Three Coulomb attractions of strengths 4, 6 and 1 between masses 1, 2 and ∞

In the 3D continuum (ħ = 1), three particles with masses 1, 2 and ∞ have
H = p₁²/2 + p₂²/4 − 4/r₁₂ − 6/r₁₃ − 1/r₂₃.
E is the bottom of the spectrum, with particle 3 fixed.

Final and intermediate bounds are rounded outwards (lower ones down, upper ones up), with their coefficients rounded in the safe direction and the minima after the result to the nearest. Gaps come from the printed bounds.

1. Pairs. If the momentum k is conjugate to a separation r, then ak² − g/r is a hydrogen atom, so at least −g²/(4a). A sum of such terms is at least the sum of their minima. If each particle splits its kinetic energy equally among its pairs, they get a = 3/8, 1/4, 1/8, and E ≥ −(16/(3/8) + 36/(1/4) + 1/(1/8))/4 = −146/3 ≥ −48.67.

2. Better shares. Each of these momenta is conjugate to its pair's separation, and is squared using p₃ as a name for −p₁ − p₂:
k₁₂ = 0.4p₁ − 0.6p₂, k₁₂² = 0.4p₁² + 0.6p₂² − 0.24p₃²
k₁₃ = 0.8p₁ − p₃/5, k₁₃² = 0.8p₁² − 0.16p₂² + p₃²/5
k₂₃ = 0.9p₂ − p₃/10, k₂₃² = −0.09p₁² + 0.9p₂² + p₃²/10
The kinetic energy is at least 0.399k₁₂² + 0.434k₁₃² + 0.0889k₂₃², term by term:
p₁²: 0.4·0.399 + 0.8·0.434 − 0.09·0.0889 ≤ 1/2
p₂²: 0.6·0.399 − 0.16·0.434 + 0.9·0.0889 ≤ 1/4
p₃²: −0.24·0.399 + 0.2·0.434 + 0.1·0.0889 ≤ 0
So E ≥ −(16/0.399 + 36/0.434 + 1/0.0889)/4 ≥ −33.58.

3. Local energy. The positive ψ = exp(−8r₁₂/3 − 6r₁₃ − 2r₂₃) cancels every 1/r, and by Barta's inequality E is at least the least value of
Hψ/ψ = −16/3 − 18 − 1 − 16·cos θ₁ − (8/3)·cos θ₂,
where θᵢ is the triangle's angle at i. The cosine terms are largest on a line with particle 3 in the middle, where they give 16 + 8/3 = 56/3. So E ≥ −43.

4. A trial state. Any state's mean energy bounds E from above. Put r₁₂ = x + y, r₁₃ = x + z, r₂₃ = y + z, with volume r₁₂r₁₃r₂₃ dx dy dz. For the weight exp(−αx − βy − γz), let Π = αβγ. In units of 1/Π³, the overlap (the integral of 1) is 2(α + β + γ)(αβ + αγ + βγ) − 4Π, and the integral of 1/r₁₂ is 2α²β² + (α + β + γ)Π. By parts, ψ = e^(−F) has ⟨p²⟩ = ⟨∇²F⟩/2. Take ψ = exp(−r₁₂/2 − 2r₁₃ − 3r₂₃/2).
ψ² has (α, β, γ) = (5, 4, 7), Π = 140 and overlap 2·16·83 − 4·140 = 2096. 1/r₁₂ gives 2·20² + 2240 = 3040, 1/r₁₃ gives 2·35² + 2240 = 4690 and 1/r₂₃ gives 2·28² + 2240 = 3808.
Then p₁² gives (1/2)·3040 + 2·4690 = 10900 and p₂² gives (1/2)·3040 + (3/2)·3808 = 7232. The kinetic energy is (1/2)·10900 + (1/4)·7232 = 7258 and the net attraction is 4·3040 + 6·4690 + 3808 = 44108.
Multiplying the exponents by λ gives ⟨H⟩ ≤ 3.4628λ² − 21.043λ. At λ ≈ 3.038, E ≤ −21.043²/(4·3.4628) ≤ −31.96.

Result: −33.58 ≤ E ≤ −31.96. Relative to the trial state's total binding, 31.96, the gaps are 52.3% (equal shares), 5.1% (tuned shares) and 34.5% (local energy). A large basis gives −32.28 (uncertified), 1.3 above the lower bound and 0.32 below the upper.

In the trial state at λ = 3.038, ⟨p₁²⟩ ≈ 47.997, ⟨p₂²⟩ ≈ 31.845 and ⟨p₃²⟩ ≈ 66.456. The pair terms of step 2 then average:
12: 0.399·22.356 − 4·4.4063 ≈ −8.71, against the minimum −10.03
13: 0.434·46.594 − 6·6.7978 ≈ −20.57, against the minimum −20.74
23: 0.0889·30.986 − 5.5194 ≈ −2.76, against the minimum −2.81

Second case. Three particles with masses 1, 2 and ∞ have
H = p₁²/2 + p₂²/4 − 6/r₁₂ − 1/r₁₃ − 1/r₂₃.

1. Pairs. If each particle splits its kinetic energy equally among its pairs, they get a = 3/8, 1/4, 1/8, and E ≥ −(36/(3/8) + 1/(1/4) + 1/(1/8))/4 = −27.

2. Better shares. Each of these momenta is conjugate to its pair's separation, and is squared using p₃ as a name for −p₁ − p₂:
k₁₂ = 0.65p₁ − 0.35p₂, k₁₂² = 0.65p₁² + 0.35p₂² − 0.2275p₃²
k₁₃ = p₁/2 − p₃/2, k₁₃² = p₁²/2 − p₂²/4 + p₃²/2
k₂₃ = p₂/3 − 2p₃/3, k₂₃² = −2p₁²/9 + p₂²/3 + 2p₃²/3
The kinetic energy is at least 0.698k₁₂² + 0.148k₁₃² + 0.127k₂₃², term by term:
p₁²: 0.65·0.698 + (1/2)·0.148 − (2/9)·0.127 ≤ 1/2
p₂²: 0.35·0.698 − (1/4)·0.148 + (1/3)·0.127 ≤ 1/4
p₃²: −0.2275·0.698 + (1/2)·0.148 + (2/3)·0.127 ≤ 0
So E ≥ −(36/0.698 + 1/0.148 + 1/0.127)/4 ≥ −16.56.

3. Local energy. The positive ψ = exp(−4r₁₂ − r₁₃ − 2r₂₃) cancels every 1/r, and by Barta's inequality E is at least the least value of
Hψ/ψ = −12 − 1/2 − 1 − 4·cos θ₁ − 4·cos θ₂,
where θᵢ is the triangle's angle at i. The cosine terms are largest on a line with particle 3 in the middle, where they give 4 + 4 = 8. So E ≥ −21.5.

4. A trial state. Take ψ = exp(−5r₁₂/2 − r₁₃ − 2r₂₃).
ψ² has (α, β, γ) = (7, 9, 6), Π = 378 and overlap 2·22·159 − 4·378 = 5484. 1/r₁₂ gives 2·63² + 8316 = 16254, 1/r₁₃ gives 2·42² + 8316 = 11844 and 1/r₂₃ gives 2·54² + 8316 = 14148.
Then p₁² gives (5/2)·16254 + 11844 = 52479 and p₂² gives (5/2)·16254 + 2·14148 = 68931. The kinetic energy is (1/2)·52479 + (1/4)·68931 = 173889/4 and the net attraction is 6·16254 + 11844 + 14148 = 123516.
Multiplying the exponents by λ gives ⟨H⟩ ≤ 7.9272λ² − 22.522λ. At λ ≈ 1.421, E ≤ −22.522²/(4·7.9272) ≤ −15.99.

Result: −16.56 ≤ E ≤ −15.99. Relative to the trial state's total binding, 15.99, the gaps are 68.9% (equal shares), 3.6% (tuned shares) and 34.5% (local energy). A large basis gives −16.12 (uncertified).

Since ⟨k²⟩ ≥ ⟨1/r⟩², step 2 also shows that the true ground state has Σ a(⟨1/r⟩ − g/(2a))² ≤ 16.56 − 15.99 = 0.57. Hence
⟨1/r₁₂⟩ lies within √(0.57/0.698) of 6/(2·0.698), so between 3.39 and 5.21; the trial state has 4.21.
⟨1/r₁₃⟩ lies within √(0.57/0.148) of 1/(2·0.148), so between 1.41 and 5.35; the trial state has 3.07.
⟨1/r₂₃⟩ lies within √(0.57/0.127) of 1/(2·0.127), so between 1.81 and 6.06; the trial state has 3.67.

Third case. Three particles with masses 1, 2 and ∞ have
H = p₁²/2 + p₂²/4 − 6/r₁₂ − 1/r₁₃ − 2/r₂₃.

1. Pairs. If each particle splits its kinetic energy equally among its pairs, they get a = 3/8, 1/4, 1/8, and E ≥ −(36/(3/8) + 1/(1/4) + 4/(1/8))/4 = −33.

2. Better shares. Each of these momenta is conjugate to its pair's separation, and is squared using p₃ as a name for −p₁ − p₂:
k₁₂ = 0.7p₁ − 0.3p₂, k₁₂² = 0.7p₁² + 0.3p₂² − 0.21p₃²
k₁₃ = 2p₁/3 − p₃/3, k₁₃² = 2p₁²/3 − 2p₂²/9 + p₃²/3
k₂₃ = 0.4p₂ − 0.6p₃, k₂₃² = −0.24p₁² + 0.4p₂² + 0.6p₃²
The kinetic energy is at least 0.674k₁₂² + 0.106k₁₃² + 0.177k₂₃², term by term:
p₁²: 0.7·0.674 + (2/3)·0.106 − 0.24·0.177 ≤ 1/2
p₂²: 0.3·0.674 − (2/9)·0.106 + 0.4·0.177 ≤ 1/4
p₃²: −0.21·0.674 + (1/3)·0.106 + 0.6·0.177 ≤ 0
So E ≥ −(36/0.674 + 1/0.106 + 4/0.177)/4 ≥ −21.37.

3. Local energy. The positive ψ = exp(−4r₁₂ − r₁₃ − 4r₂₃) cancels every 1/r, and by Barta's inequality E is at least the least value of
Hψ/ψ = −12 − 1/2 − 4 − 4·cos θ₁ − 8·cos θ₂,
where θᵢ is the triangle's angle at i. The cosine terms are largest on a line with particle 3 in the middle, where they give 8 + 4 = 12. So E ≥ −28.5.

4. A trial state. Take ψ = exp(−3r₁₂/2 − r₁₃ − 2r₂₃).
ψ² has (α, β, γ) = (5, 7, 6), Π = 210 and overlap 2·18·107 − 4·210 = 3012. 1/r₁₂ gives 2·35² + 3780 = 6230, 1/r₁₃ gives 2·30² + 3780 = 5580 and 1/r₂₃ gives 2·42² + 3780 = 7308.
Then p₁² gives (3/2)·6230 + 5580 = 14925 and p₂² gives (3/2)·6230 + 2·7308 = 23961. The kinetic energy is (1/2)·14925 + (1/4)·23961 = 53811/4 and the net attraction is 6·6230 + 5580 + 2·7308 = 57576.
Multiplying the exponents by λ gives ⟨H⟩ ≤ 4.4664λ² − 19.115λ. At λ ≈ 2.140, E ≤ −19.115²/(4·4.4664) ≤ −20.45.

Result: −21.37 ≤ E ≤ −20.45. Relative to the trial state's total binding, 20.45, the gaps are 61.4% (equal shares), 4.5% (tuned shares) and 39.4% (local energy). A large basis gives −20.66 (uncertified).

In the trial state at λ = 2.140, ⟨p₁²⟩ ≈ 22.693, ⟨p₂²⟩ ≈ 36.432 and ⟨p₃²⟩ ≈ 30.707. The pair terms of step 2 then average:
12: 0.674·20.366 − 6·4.4264 ≈ −12.83, against the minimum −13.35
13: 0.106·17.268 − 3.9645 ≈ −2.13, against the minimum −2.36
23: 0.177·27.551 − 2·5.1923 ≈ −5.51, against the minimum −5.65